Bounds on the lowest ²A₁ and ⁴B₂ levels of BeHe₂⁵⁺ (isosceles triangle with apex angle 45°, R = 1 bohr)

Three electrons move in the continuum around fixed nuclei: He(1) and He(2) are each a distance R from Be, at an angle of 45°, where R = 1. In atomic units Ĥ = h₁ + h₂ + h₃ + 1/r₁₂ + 1/r₁₃ + 1/r₂₃, with h = −∇²/2 − 2/r_He(1) − 4/r_Be − 2/r_He(2). Energies omit the nuclear repulsion, 4/0.7654 + 2·8/1 ≈ 21.226. The point group is C2v, with He(1) at (0, 0.38, −0.46), Be at (0, 0, 0.46) and He(2) at (0, −0.38, −0.46). In each of the sectors ²A₁ (totally symmetric) and ⁴B₂ (transforming like y), the levels are E₀ ≤ E₁ ≤ …, with each multiplet counted once. Enclose E₀.

Bounds are rounded outwards (lower ones and ρ down, upper ones up). Percentage gaps come from the printed numbers.

The simplest bound unites the centres. With the hydrogen-like g_A = −∇²/2 − 8/r_A, h = (1/4)g_He(1) + (1/2)g_Be + (1/4)g_He(2), so dropping the repulsion and filling each g's shells gives at least −72 for doublets (1s² 2s) and −48 for quartets (1s 2s 2p). The states of h below −1.59 are counted by the eigenvalues above 1 of its Birman–Schwinger kernel. Expanding that in 1950 Sturmians, with a bound on the rest, shows that eigenvalue number 30 is at most 0.959, so there are only 29: 12×a₁ + 7×b₂ + 7×b₁ + 3×a₂. Gaussian orbitals |i⟩ approximate those, and 4×a₁ + 2×b₂ + 2×b₁ + a₂ more allow for correlation. Bounds on their residuals prove h ≥ Σ eᵢ|i⟩⟨i| − 1.59(1 − P), where P projects on all 38. These are the main ones used below, with their radius about the centre of charge, their mean inverse distance from each kind of centre (which shows where they sit) and their e:

orbital | √⟨r²⟩ | ⟨1/r_He(1)⟩ | ⟨1/r_Be⟩ | e
1a₁ | 0.588 | 1.12 | 3.79 | −12.185
2a₁ | 0.759 | 1.98 | 1.47 | −8.432
1b₂ | 0.922 | 1.55 | 1.10 | −6.275
1b₁ | 1.02 | 1.01 | 1.18 | −5.435
3a₁ | 1.4 | 0.73 | 1.12 | −4.496
4a₁ | 1.3 | 1.03 | 1.05 | −3.988
2b₂ | 1.3 | 1.02 | 1.05 | −3.964
1a₂ | 1.6 | 0.73 | 0.72 | −3.180
3b₂ | 2.0 | 0.68 | 0.61 | −2.955

Without repulsion a configuration has its bare energy, the sum of its e. Bazley's projection restores part of the repulsion: by Cauchy–Schwarz, 1/r₁₂ is at least the operator that is (Q r₁₂ Q)⁻¹ on a set Q of orbital pairs and 0 elsewhere. One use of it is to split Ĥ into pairs, as half the sum of hᵢ + hⱼ + 2/rᵢⱼ. Each term is then above −18.620 (³A₁) as a triplet and −20.585 (¹A₁) as a singlet. That gives (3/4)(−18.620 − 20.585) ≥ −29.404 for doublets, which have on average 3/2 pairs of each kind, and (3/2)(−18.620) ≥ −27.930 for quartets, whose three pairs are all triplets. With the three projected repulsions kept together, a state with an electron outside P is only known to lie above the other two electrons' bound plus that electron's −1.59. That is a ceiling on the bounds, at −22.362 − 1.59 = −23.952 for doublets and −19.603 − 1.59 = −21.193 for quartets. With all pairs in Q, the sectors with the lowest bounds are:

sector | lowest configuration | bare | configurations | E₀ ≥
²A₁ | (1a₁)² 2a₁ | −12.185 − 12.185 − 8.432 = −32.802 | 4856 | −28.599
²B₂ | (1a₁)² 1b₂ | −12.185 − 12.185 − 6.275 = −30.645 | 4569 | −26.656
²B₁ | (1a₁)² 1b₁ | −12.185 − 12.185 − 5.435 = −29.805 | 4569 | −25.836
²A₂ | (1a₁)² 1a₂ | −12.185 − 12.185 − 3.180 = −27.550 | 4284 | −24.263
⁴B₂ | 1a₁ 2a₁ 1b₂ | −12.185 − 8.432 − 6.275 = −26.892 | 2118 | −23.970
⁴B₁ | 1a₁ 2a₁ 1b₁ | −12.185 − 8.432 − 5.435 = −26.052 | 2118 | −23.186
⁴A₁ | 1a₁ 2a₁ 3a₁ | −12.185 − 8.432 − 4.496 = −25.113 | 2132 | −22.593
⁴A₂ | 1a₁ 1b₂ 1b₁ | −12.185 − 6.275 − 5.435 = −23.895 | 2068 | −21.519

The next bare energies in ²A₁ are 1a₁ (2a₁)² at −29.049, (1a₁)² 3a₁ at −28.866 and (1a₁)² 4a₁ at −28.358. The next bare energies in ⁴B₂ are 1a₁ 2a₁ 2b₂ at −24.581, 1a₁ 2a₁ 3b₂ at −23.572 and 1a₁ 1b₂ 3a₁ at −22.956. With Q limited to pairs of the lowest orbitals (30 s in all), the ceiling and the first two levels' bounds are:

orbitals | ²A₁ ceiling | E₀ ≥ | E₁ ≥ | ⁴B₂ ceiling | E₀ ≥ | E₁ ≥
2 | −24.184 | −29.029 | −27.091 | −21.281 | −25.967 | −23.656
3 | −24.179 | −29.021 | −27.086 | −21.281 | −24.209 | −23.656
4 | −24.175 | −29.016 | −27.082 | −21.281 | −24.209 | −23.656
6 | −24.130 | −28.913 | −25.991 | −21.249 | −24.168 | −23.624
9 | −24.120 | −28.886 | −25.758 | −21.242 | −24.127 | −22.608
13 | −24.117 | −28.880 | −25.754 | −21.242 | −24.098 | −22.111
29 | −24.099 | −28.841 | −25.712 | −21.232 | −24.071 | −22.070
33 | −24.038 | −28.733 | −25.606 | −21.209 | −24.023 | −22.023
38 | −23.952 | −28.599 | −25.528 | −21.193 | −23.970 | −22.002

For a normalized ψ of K symmetrized correlated Gaussians, λ = ⟨Ĥ⟩ is an upper bound and r = (Ĥ − λ)ψ is the residual. If λ < ρ ≤ E₁, then (Ĥ − E₀)(Ĥ − ρ) ≥ 0, which gives Temple's E₀ ≥ λ − ‖r‖²/(ρ − λ). Even with half its kinetic energy, h is certified to stay above −22. So with T the electrons' kinetic energy and any s > 0, Ĥ + c ≥ (T + s)/2 for c = 66 + s/2. Dividing the product by Ĥ + c discounts the residual's short wavelengths, and gives the weighted bound E₀ ≥ λ − μ(ρ + c)/(ρ − λ) for a certified μ ≥ 2⟨r|(T + s)⁻¹|r⟩. Both norms are rounded up far enough to cover the rounding of λ.

²A₁ has ρ = −25.528, s = 20 and c = 76:

K | λ | ‖r‖² | μ | Temple's bound | weighted bound | seconds
4 | −27.974 | 101 | 0.456 | −69.3 | −37.384 | 0.1
8 | −28.194 | 74.4 | 0.224 | −56.2 | −32.435 | 0.3
16 | −28.290 | 48.9 | 0.0922 | −46.0 | −29.975 | 0.8
32 | −28.332 | 31.1 | 0.0301 | −39.5 | −28.874 | 2.7
64 | −28.343 | 14.7 | 0.00737 | −33.57 | −28.476 | 9.9
128 | −28.3466 | 8.94 | 0.00181 | −31.52 | −28.3791 | 36
256 | −28.34734 | 3.87 | 0.000355 | −29.73 | −28.35370 | 170

In the last row ρ − λ = 2.81934, so the weighted bound subtracts 0.000355·50.472/2.81934 ≤ 0.00636.

⁴B₂ has ρ = −22.002, s = 20 and c = 76:

K | λ | ‖r‖² | μ | Temple's bound | weighted bound | seconds
4 | −23.559 | 73.3 | 0.403 | −70.7 | −37.536 | 0.1
8 | −23.754 | 51.8 | 0.219 | −53.4 | −30.504 | 0.3
16 | −23.858 | 34.9 | 0.0784 | −42.7 | −26.139 | 0.9
32 | −23.895 | 21.7 | 0.0272 | −35.4 | −24.671 | 2.9
64 | −23.906 | 11.1 | 0.00839 | −29.74 | −24.144 | 9.9
128 | −23.9102 | 6.20 | 0.00194 | −27.16 | −23.9651 | 37
256 | −23.9110 | 3.37 | 0.000469 | −25.68 | −23.9243 | 150

In the last row ρ − λ = 1.9090, so the weighted bound subtracts 0.000469·53.998/1.9090 ≤ 0.0133.

Here are the lower bounds together. In brackets is each one's gap to the best upper bound, relative to the ionization energy (the ion's ground energy, from a separate trial function, less this level's upper bound: −22.191 + 28.347 = 6.156 for ²A₁) and the mean electron repulsion (2.861 for ⁴B₂).

method | ²A₁ | ⁴B₂
united centres | −72 (709%) | −48 (842%)
bare | −32.802 (72%) | −26.892 (104%)
pairs | −29.404 (17%) | −27.930 (140%)
Bazley, 38 orbitals | −28.599 (4.1%) | −23.970 (2.1%)
Temple | −29.73 (22%) | −25.68 (62%)
weighted | −28.35370 (0.10%) | −23.9243 (0.46%)
E₀ ∈ | [−28.35370, −28.34734] | [−23.9243, −23.9110]

⁴B₂ − ²A₁ is in [4.42304, 4.44270], and the first row whose bound on ⁴B₂ proves that order is "bare". Adding at least 21.226 for the centres puts ²A₁ above −7.128, at least 8.469 above separated ground-state Be²⁺ + He⁺ + He²⁺ (at most −(4 − 5/16)² − 2 ≤ −15.597, by a screened 1s² trial function). Adding at least 21.226 for the centres puts ⁴B₂ above −2.699, at least 9.301 above separated ground-state Be³⁺ + He⁺ + He⁺ (−8 − 2 − 2 = −12). The lowest doublet is ²A₁, as the same methods give ²B₂ ≥ −26.656, ²B₁ ≥ −25.836 and ²A₂ ≥ −24.263. The lowest quartet is ⁴B₂, as the same methods give ⁴B₁ ≥ −23.186, ⁴A₁ ≥ −22.593 and ⁴A₂ ≥ −21.519. The last trial functions have these means, which are not bounds (Σ runs over the electrons or their pairs, and equivalent centres are averaged):

state | kinetic energy | r₁₂ | Σ1/rᵢⱼ | Σ1/r_He(1) | Σ1/r_Be
²A₁ | 17.558 | 0.966 | 4.197 | 4.205 | 8.320
⁴B₂ | 15.964 | 1.20 | 2.861 | 4.508 | 6.176